The order of levels in a quartic-plus-octic potential in two dimensions

(a) A particle in two dimensions has H = −∇² + V with V = 4r⁸ + 4r⁴ (ħ²/2m = 1). Let E(n, ℓ) be the level with n radial nodes and angular momentum ℓ ≥ 0. Place E(1, 0) among the nodeless levels E(0, ℓ).
(b) Place E(1, 1) among the nodeless levels E(0, ℓ). The rest is as in (a).

Bounds are rounded outwards (lower ones down, upper ones up). Percentages come from the rounded numbers as printed.

(a) Sector ℓ = 0. Here ∇²ψ = ψ″ + ψ′/r, with weight r. The harmonic potential V₀ = 16r² has levels eₙ = 4(4n + 2). Since
  V − V₀ + 9 = 4r⁸ + 4r⁴ − 16r² + 9 = r²(r² − 1)²(4r² + 8) + 16(r² − 3/4)² ≥ 0
min–max gives E(1, 0) ≥ 24 − 9 = 15.

Take φ = e^(−5r²/2) and the orthogonal χ = (r² − 1/5)φ. Matrix elements are taken as (g, Hh) = ∫(g′h′ + Vgh). Averaging over the normalized φ², ⟨rⁿ⁺²⟩/⟨rⁿ⟩ = (n + 2)/10, so ⟨r²⟩ = 1/5, ⟨r⁴⟩ = 2/25, ⟨r⁶⟩ = 6/125, ⟨r⁸⟩ = 24/625, ⟨r¹⁰⟩ = 24/625 and ⟨r¹²⟩ = 144/3125. Then
  (φ, Hφ) = ⟨4r⁸ + 4r⁴ + 25r²⟩ = 96/625 + 8/25 + 5 = 3421/625
  (φ, Hχ) = ⟨4r¹⁰ − 4r⁸/5 + 4r⁶ + 121r⁴/5 − 15r²⟩ = 96/625 − 96/3125 + 24/125 + 242/125 − 3 = −2341/3125
  (χ, Hχ) = ⟨4r¹² − 8r¹⁰/5 + 104r⁸/25 + 117r⁶/5 − 746r⁴/25 + 9r²⟩ = 576/3125 − 192/3125 + 2496/15625 + 702/625 − 1492/625 + 9/5 = 12791/15625
  ‖χ‖² = ⟨r⁴ − 2r²/5 + 1/25⟩ = 2/25 − 2/25 + 1/25 = 1/25
The Ritz values solve (E − 3421/625)(E − 12791/625) = 5480281/390625, so E(0, 0) ≤ 8106/625 − √((937/125)² + 5480281/390625) < 4.59 and E(1, 0) ≤ 8106/625 + √((937/125)² + 5480281/390625) < 21.35.

Sector ℓ = 1, where ψ = rf(r) times a harmonic and the weight is r³. The state f = e^(−ar²/2) has ⟨rⁿ⁺²⟩/⟨rⁿ⟩ = (n + 4)/(2a), and kinetic energy 2a. So ⟨H⟩ = 2a + 480/a⁴ + 24/a², which has a minimum near a = 4.25, and a = 4 gives E(0, 1) ≤ 8 + 15/8 + 3/2 = 91/8 < 11.38.

Sector ℓ = 3, where ψ = r³f(r) times a harmonic and the weight is r⁷. Here H ≥ inf U with U = V + div W − W² and div W = W′ + 7W/r. For W = 4r,
  div W = 32 and W² = 16r²
  U = 4r⁸ + 4r⁴ − 16r² + 32
  U − 23 = 4r⁸ + 4r⁴ − 16r² + 9 = r²(r² − 1)²(4r² + 8) + 16(r² − 3/4)² ≥ 0
so E(0, 3) ≥ 23.

So E(0, 1) < E(1, 0) < E(0, 3), with 15.00 ≤ E(1, 0) ≤ 21.35, a width of 40% of its numerical height above E(0, 0). These bounds don't place E(0, 2). Numerically (uncertified), E(1, 0) ≈ 20.378, E(0, 0) ≈ 4.521, E(0, 1) ≈ 10.806, E(0, 2) ≈ 18.495 and E(0, 3) ≈ 27.407.

(b) Sector ℓ = 1. Writing ψ = re^(iθ)f(r) makes f a radial function in 4 dimensions, with ∇²f = f″ + 3f′/r and weight r³. The harmonic potential V₀ = 16r² has levels eₙ = 4(4n + 4). Since
  V − V₀ + 9 = 4r⁸ + 4r⁴ − 16r² + 9 = r²(r² − 1)²(4r² + 8) + 16(r² − 3/4)² ≥ 0
min–max gives E(1, 1) ≥ 32 − 9 = 23.

Take φ = √r·e^(−3r²) and the orthogonal χ = (r² − 5/12)φ. Averaging over the normalized φ², ⟨rⁿ⁺²⟩/⟨rⁿ⟩ = (n + 5)/12, so ⟨1/r²⟩ = 4, ⟨r²⟩ = 5/12, ⟨r⁴⟩ = 35/144, ⟨r⁶⟩ = 35/192, ⟨r⁸⟩ = 385/2304, ⟨r¹⁰⟩ = 5005/27648 and ⟨r¹²⟩ = 25025/110592. Then
  (φ, Hφ) = ⟨4r⁸ + 4r⁴ + 36r² − 6 + 1/(4r²)⟩ = 385/576 + 35/36 + 15 − 6 + 1 = 745/64
  (φ, Hχ) = ⟨4r¹⁰ − 5r⁸/3 + 4r⁶ + 103r⁴/3 − 33r² + 15/4 − 5/(48r²)⟩ = 5005/6912 − 1925/6912 + 35/48 + 3605/432 − 55/4 + 15/4 − 5/12 = −775/864
  (χ, Hχ) = ⟨4r¹² − 10r¹⁰/3 + 169r⁸/36 + 98r⁶/3 − 2135r⁴/36 + 55r²/2 − 25/12 + 25/(576r²)⟩ = 25025/27648 − 25025/41472 + 65065/82944 + 1715/288 − 74725/5184 + 275/24 − 25/12 + 25/144 = 90205/41472
  ‖χ‖² = ⟨r⁴ − 5r²/6 + 25/144⟩ = 35/144 − 25/72 + 25/144 = 5/72
The Ritz values solve (E − 745/64)(E − 18041/576) = 120125/10368, so E(0, 1) ≤ 12373/576 − √((1417/144)² + 120125/10368) < 11.07 and E(1, 1) ≤ 12373/576 + √((1417/144)² + 120125/10368) < 31.90.

Sector ℓ = 2, where ψ = r²f(r) times a harmonic and the weight is r⁵. The state f = e^(−ar²/2) has ⟨rⁿ⁺²⟩/⟨rⁿ⟩ = (n + 6)/(2a), and kinetic energy 3a. So ⟨H⟩ = 3a + 1440/a⁴ + 48/a², which has a minimum near a = 4.85, and a = 5 gives E(0, 2) ≤ 15 + 288/125 + 48/25 = 2403/125 < 19.23.

Sector ℓ = 4, where ψ = r⁴f(r) times a harmonic and the weight is r⁹. Here H ≥ inf U with U = V + div W − W² and div W = W′ + 9W/r. For W = 5r,
  div W = 50 and W² = 25r²
  U = 4r⁸ + 4r⁴ − 25r² + 50
  U − 263/8 = 4r⁸ + 4r⁴ − 25r² + 137/8 = (r² − 1)²(4r⁴ + 8r² + 14) + 2(r² − 5/4)² ≥ 0
so E(0, 4) ≥ 263/8 > 32.87.

So E(0, 2) < E(1, 1) < E(0, 4), with 23.00 ≤ E(1, 1) ≤ 31.90, a width of 44% of its numerical height above E(0, 1). These bounds don't place E(0, 3). Numerically (uncertified), E(1, 1) ≈ 30.879, E(0, 1) ≈ 10.806, E(0, 2) ≈ 18.495, E(0, 3) ≈ 27.407 and E(0, 4) ≈ 37.426.